Casimir inequalities for a spin-1 Heisenberg strip with three sites, two triangles and two squares per cell

Each cell n ∈ ℤ has spins aₙ, bₙ and cₙ of length 1 (ħ = 1), and

H = Σₙ [aₙ·bₙ + aₙ·cₙ + cₙ·aₙ₊₁ + aₙ·bₙ₊₁ + bₙ·aₙ₊₁ + bₙ·bₙ₊₁].

Bound the ground-state energy per cell, e, in exact rationals by adding angular momenta.

Bounds and percentage ranges are rounded outwards (lower ends down, upper ends up), but a fraction's decimal after ≈ is rounded to the nearest. The gap and percentages come from the printed bounds.

Averaged over n, let x = ⟨aₙ·bₙ⟩, y = ⟨aₙ·cₙ + cₙ·aₙ₊₁⟩/2, z = ⟨aₙ·bₙ₊₁ + bₙ·aₙ₊₁⟩/2 and u = ⟨bₙ·bₙ₊₁⟩, so that e = x + 2y + 2z + u. A block here is two groups of spins, with one coupling inside each and one between them. The pairs in a group of total length A add up to [A(A + 1) − Σs(s + 1)]/2, and groups of lengths A ≥ B have a scalar product in [−B(A + 1), AB]. A block's lowest level, averaged over its images under the lattice's symmetries, is a linear inequality on the means, and a linear program combines these.

Single bonds give x ≥ −2, y ≥ −2, z ≥ −2 and u ≥ −2, so e ≥ −2 − 4 − 4 − 2 = −12.

Blocks of three spins:
- With b₁ + a₂ of length 0, 1 or 2, b₂·(b₁ + a₂) + 2 b₁·a₂ is at least 0 − 4 = −4, −2 − 2 = −4 or −3 + 2 = −1, so x + 2z + u ≥ −4 (the last optimum had −8).
- c₁·(a₁ + a₂) ≥ −1×(2 + 1), so y ≥ −3/2 (was −2).
Then e = (x + 2z + u) + 2y ≥ −4 − 3 = −7. An optimal point is x = −1, y = −3/2, z = −3/2, u = 0.

Blocks of four spins:
- With b₁ + b₂ of length 0, 1 or 2, 2 (a₁ + a₂)·(b₁ + b₂) + 3 b₁·b₂ is at least 0 − 6 = −6, −6 − 3 = −9 or −12 + 3 = −9, so 4x + 4z + 3u ≥ −9 (was −10).
- With a₂ + b₂ of length 0, 1 or 2, 2 (b₁ + b₃)·(a₂ + b₂) + 3 a₂·b₂ is at least 0 − 6 = −6, −6 − 3 = −9 or −12 + 3 = −9, so 3x + 4z + 4u ≥ −9.
- a₂·(b₁ + c₁ + c₂) ≥ −1×(3 + 1), so 2y + z ≥ −4 (was −9/2).
Then e = (1/7)(4x + 4z + 3u) + (1/7)(3x + 4z + 4u) + (2/7)y + (6/7)(2y + z) ≥ −9/7 − 9/7 − 3/7 − 24/7 = −45/7 ≈ −6.4286. An optimal point is x = −5/7, y = −3/2, z = −1, u = −5/7. Such blocks of five or six gain nothing in x, y, z and u alone.

Bring in the uncoupled p = ⟨bₙ·cₙ + cₙ·bₙ₊₁⟩/2, q = ⟨cₙ·cₙ₊₁⟩, r = ⟨bₙ·cₙ₊₁ + cₙ·bₙ₊₂⟩/2 and t = ⟨bₙ·bₙ₊₂⟩, which must cancel in the end:
- With b₁ + c₁ + b₂ + c₂ + b₃ of length 0, 1, 2, 3, 4 or 5, 4 a₂·(b₁ + c₁ + b₂ + c₂ + b₃) + b₁·c₁ + b₁·b₂ + b₁·c₂ + b₁·b₃ + c₁·b₂ + c₁·c₂ + c₁·b₃ + b₂·c₂ + b₂·b₃ + c₂·b₃ is at least −5, −12, −14, −15, −15 or −14, so 4x + 8y + 8z + 2u + 4p + q + 2r + t ≥ −15.
- With b₁ + b₂ of length 0, 1 or 2, −2 c₁·(b₁ + b₂) + b₁·b₂ is at least 0 − 2 = −2, −2 − 1 = −3 or −4 + 1 = −3, so u − 4p ≥ −3.
- With b₁ + b₂ of length 0, 1 or 2, −2 c₂·(b₁ + b₂) + b₁·b₂ is at least 0 − 2 = −2, −2 − 1 = −3 or −4 + 1 = −3, so u − 2p − 2r ≥ −3.
- With b₁ + b₂ of length 0, 1 or 2, −c₂·(b₁ + b₂) + b₁·b₂ is at least 0 − 2 = −2, −1 − 1 = −2 or −2 + 1 = −1, so u − p − r ≥ −2.
- c₁·c₂ ≤ 1×1, so q ≤ 1.
- b₁·b₃ ≤ 1×1, so t ≤ 1.
Then e = (1/4)(4x + 8y + 8z + 2u + 4p + q + 2r + t) + (1/8)(u − 4p) + (1/8)(u − 2p − 2r) + (1/4)(u − p − r) − (1/4)q − (1/4)t ≥ −15/4 − 3/8 − 3/8 − 1/2 − 1/4 − 1/4 = −11/2 = −5.5. An optimal point is x = −17/18, y = −23/18, z = −1/2, u = −1, p = 1/2, q = 1, r = 1/2, t = 1.

All two-group blocks of up to six among nine consecutive spins (ordered a₁, b₁, c₁, a₂, …), with 16 unknowns, stay at −11/2. The uncoupled p, q, r and t were picked with hindsight, by trying subsets of the means in this program's certificate.

From above, take products of blocks in which two groups at full length are coupled to their least total spin. The projection theorem gives the moments, and a bond between blocks has their product. Periods of 1, 2 and 3 cells were searched.
- Single spins, repeated every cell: point a₁ up and b₁, c₁ down. Then x = −1, y = −1, z = −1 and u = 1, so e ≤ −4.
- Pairs: nothing lower was found.
- Up to four spins, repeated every three cells: couple b₁ + c₁ + b₃ (spin 3) with a₂ to total spin 2, pointing down, so that, for example, ⟨b₁·a₂⟩ = −4/3, ⟨bᶻ₁⟩ = −8/9 and ⟨aᶻ₂⟩ = 2/3; likewise b₂ + c₂ + c₃ with a₃, pointing down; point a₁ up. Then x = (−8/9 − 2×16/27)/3 = −56/81, y = (−3×4/3 − 2×8/9 − 16/27)/6 = −86/81, z = (−3×4/3 − 2×8/9 − 16/27)/6 = −86/81 and u = 64/81, so e ≤ −112/27 ≈ −4.1481.

Numerically, locally translation-invariant density matrices on 7 spins certify e ≥ −5.366 (0.3 s for the best cluster tried), and a matrix-product state of bond dimension 32 certifies e ≤ −5.148 (1 s). The gap between the rational bounds −11/2 and −112/27 is 1.35, about 26% of |e| ≈ 5.148. By the numerical bounds, the rational lower bound's own error is 9 to 27% of that gap.

The matrix-product state has x = −0.579, y = −1.233, z = −0.882, u = −0.340, p = 0.612, q = 0.916, r = 0.557 and t = 0.825 (uncertified). Its excess over −11/2, which includes its own error, is the sum of each inequality's slack times its multiplier:

inequality | slack | multiplier | product
4x + 8y + 8z + 2u + 4p + q + 2r + t ≥ −15 | 0.387 | 1/4 | 0.097
u − 4p ≥ −3 | 0.212 | 1/8 | 0.027
u − 2p − 2r ≥ −3 | 0.322 | 1/8 | 0.040
u − p − r ≥ −2 | 0.491 | 1/4 | 0.123
q ≤ 1 | 0.084 | 1/4 | 0.021
t ≤ 1 | 0.175 | 1/4 | 0.044

These products, from the rounded means, add up to 0.352.

With coupling J on the u bonds, e = x + 2y + 2z + Ju. Keep to coupled pairs. Other blocks then matter too:
- a₂·(b₁ + c₁ + c₂ + b₃) ≥ −1×(4 + 1), so y + z ≥ −5/2.
- a₂·(b₁ + c₁ + b₂ + c₂) ≥ −1×(4 + 1), so x + 2y + z ≥ −5.
- a₂·(b₁ + c₁ + b₂ + c₂ + b₃) ≥ −1×(5 + 1), so x + 2y + 2z ≥ −6.
- b₂·(b₁ + b₃) ≥ −1×(2 + 1), so u ≥ −3/2.

J | optimal x, y, z, u | e ≥
0 to 3/4 | −1, −3/2, −1, −1/3 | −6 − (1/3)J
3/4 to 4/3 | −5/7, −3/2, −1, −5/7 | −40/7 − (5/7)J
4/3 to 4 | 1/3, −3/2, −1, −3/2 | −14/3 − (3/2)J